Bosons with attraction between neighbours on the chain of fused hexagons at filling 1

Each site of the infinite chain of fused hexagons (two legs ABAB…, with rungs between the A sites) holds any number of bosons, n = b†b. An A site (1/2 of all) has 2 leg bonds and 1 rung bond, and a B site has 2 leg bonds.
H = −Σ_leg K_ij − ½ Σ_rung K_ij − (2/3) Σ_leg n_i n_j − (1/3) Σ_rung n_i n_j + Σ u_i, with K_ij = b_i†b_j + h.c. and u = (5/2)n(n − 1).
Bound e, the lowest energy per site at mean density ⟨n⟩ = 1.

Bounds and percentage ranges are rounded outwards (lower ends down, upper ends up). Gaps and other percentages come from the printed numbers.

Anderson's bound writes H as a sum of overlapping cluster Hamiltonians h, each at least its lowest level. Single bonds need no chemical potential here. Each h conserves N = Σ n, so small N can be diagonalized (levels at or near the minimum are rounded down, to certified floors). For the tail of large N, h is bounded by a sum of one-site floors, since ±K_ij ≤ n_i + n_j, and 2n_i n_j ≤ n_i² + n_j².
A leg bond, from A to B, has h = −K₁₂ − (2/3)n₁n₂ + 0.4u₁ + ½u₂. On |0, 2⟩, |1, 1⟩, |2, 0⟩ it is [5/2, −√2, 0; −√2, −2/3, −√2; 0, −√2, 2]. For N = 0…4 the lowest levels are 0, −1, −1.6869, −1.471, −0.596. For whole n the floor is (2/3)n² − 2n ≥ 2n − 6 on A and (11/12)n² − 2.25n ≥ 2n − 29/6 on B, so h ≥ 2N − 65/6, which is at least −0.8334 from N = 5 on.
A rung bond has h = −½K₁₂ − (1/3)n₁n₂ + 0.2(u₁ + u₂). On |1, 1⟩, |2, 0⟩ (symmetrized) it is [−1/3, −1; −1, 1]. For N = 0…4 the lowest levels are 0, −0.5, −0.8686, −0.861, −0.573. For whole n the floor is (1/3)n² − n ≥ 0.7n − 2.1 on each end, so h ≥ 0.7N − 4.2, which is at least −0.7 from N = 5 on.
So e ≥ −1.6869 + 1/4 × (−0.8686) ≥ −1.905.

For the star of bonds around an A site, let h be 0.96u + 0.29n at the centre, plus the mean of u + 0.58n − 2K − (4/3)n n_centre over its 2 leg neighbours, plus 0.04u + 0.29n − 0.25K − (1/6)n n_centre for its rung neighbour. For N = 0…6 the lowest levels are 0, −1.146, −1.906, −2.2642, −2.26, −2.089, −1.771, and none is below −1.316 from there to N = 17. For whole n the floor is 1.65n² − 4.36n ≥ 0.4n − 3.11 on the centre, (11/12)n² − 1.96n ≥ 0.4n − 433/300 on each of 2 tips and (1/60)n² − 0.06n ≥ 0.4n − 238/75 on one tip, so h ≥ 0.4N − 9.17, which is at least −1.97 from N = 18 on. The stars add up to H with u replaced by u + 0.58n, so e ≥ −0.58 + 1/2 × (−2.2642) ≥ −1.713.

Trial states bound e from above. The best Gutzwiller product of one-site states that was found has probabilities P(0), P(1), … ≈ 0.172, 0.627, 0.189, 0.012, <0.001, … with |⟨b⟩| = 0.90 on A, and 0.199, 0.652, 0.143, 0.006, <0.001, … with |⟨b⟩| = 0.85 on B. From its unrounded amplitudes, on-site energy 0.977, neighbours' interaction −0.756 and hopping −1.73 give e ≤ −1.509. Products of clusters of 2 sites, holding 1/2 of the leg bonds, give −1.534. Matrix-product states of bond dimension 2, 4, 8 and 12 give −1.547, −1.580, −1.592 and −1.592.

In the table, a cluster's bonds first have equal weights within a class, each with its share of its ends. Then each u, n, K_ij and n_i n_j gets its own weight. The chemical potential is optimized for every entry. Sectors up to the listed N (lower for a row's smaller clusters) are certified one by one, on symmetric states, which hold the lowest level by Perron–Frobenius. A double star is a bond and every bond that touches it. An asterisk means that the tail's floor is reached, so a higher N could do better. Gaps from the reweighted bounds to −1.592 are relative to T = 1.72, the size of the hopping energy in the matrix-product state.
clusters | sites | N ≤ | states in the largest sector | e ≥ (equal) | e ≥ (reweighted) | gap | seconds
bonds | 2, 2 | 24 | 25 | −1.904 | −1.903 | 18% | 0.2
stars | 4, 3 | 21 | 1078 | −1.736 | −1.710* | 6.9% | 2
double stars | 5, 6 | 31 | 54264 | −1.687 | −1.666 | 4.3% | 64
hexagons | 6 | 15 | 3936 | −1.683 | −1.683 | 5.3% | 0.5

Once averaged over the lattice's symmetries, a state has the same ⟨n⟩, ⟨u⟩ and ⟨K⟩ throughout each class, and reweighting exploits that. The optimum of the equally weighted double stars has these uncertified averages:
part | averages | its best share of the class's u or K
α: 1 B site of degree 2 | ⟨n⟩ = 0.95, ⟨u⟩ = 0.59 | 0.69
β: 1 A site of degree 3 | ⟨n⟩ = 1.02, ⟨u⟩ = 0.86 | 0.50
γ: 1 B site of degree 1 | ⟨n⟩ = 0.96, ⟨u⟩ = 0.54 | 0.14
δ: 1 A site of degree 1 | ⟨n⟩ = 1.04, ⟨u⟩ = 0.69 | <0.01
ε: 1 A site of degree 1 | ⟨n⟩ = 1.03, ⟨u⟩ = 0.72 | 0.15
1 leg bond α–β | ⟨K⟩ = 1.46 | 0.40
1 leg bond β–γ | ⟨K⟩ = 1.55 | 0.15
1 rung bond β–δ | ⟨K⟩ = 1.50 | 0.34
1 leg bond α–ε | ⟨K⟩ = 1.55 | 0.26
ζ: 2 A sites of degree 3 | ⟨n⟩ = 1.03, ⟨u⟩ = 0.87 | 0.35
η: 4 B sites of degree 1 | ⟨n⟩ = 0.98, ⟨u⟩ = 0.56 | 0.17
4 leg bonds ζ–η | ⟨K⟩ = 1.56 | 0.19
1 rung bond ζ–ζ | ⟨K⟩ = 1.24 | 0.66
After reweighting, ⟨u⟩ = 0.62 on B sites, ⟨u⟩ = 0.84 to 0.88 on A sites, ⟨K⟩ = 1.54 on leg bonds and ⟨K⟩ = 1.49 on rung bonds. Leaving the weights of n, of u or of the bonds unoptimized gives −1.667, −1.680 or −1.680. With all weights free, also making equivalent sites agree on every P(n) up to n = 4 adds nothing visible. Thus −1.666 ≤ e ≤ −1.592, and the Gutzwiller bound is too high by 4.8% to 9.2% of T.

With the hopping scaled by s, using reweighted hexagons:
s | e ≥ | Gutzwiller e ≤ | its largest |⟨b⟩|
1/4 | −0.810 | −0.750 | 0
1/2 | −0.991 | −0.806 | 0.63
3/4 | −1.289 | −1.105 | 0.83
5/4 | −2.134 | −1.960 | 0.94
3/2 | −2.617 | −2.440 | 0.96
2 | −3.635 | −3.447 | 0.99
As e is concave in s, the true hopping energy at s = 1 is at least (−3.635 + 1.592)/1 = −2.043 and at most (−1.592 + 1.289)/0.25 = −1.212.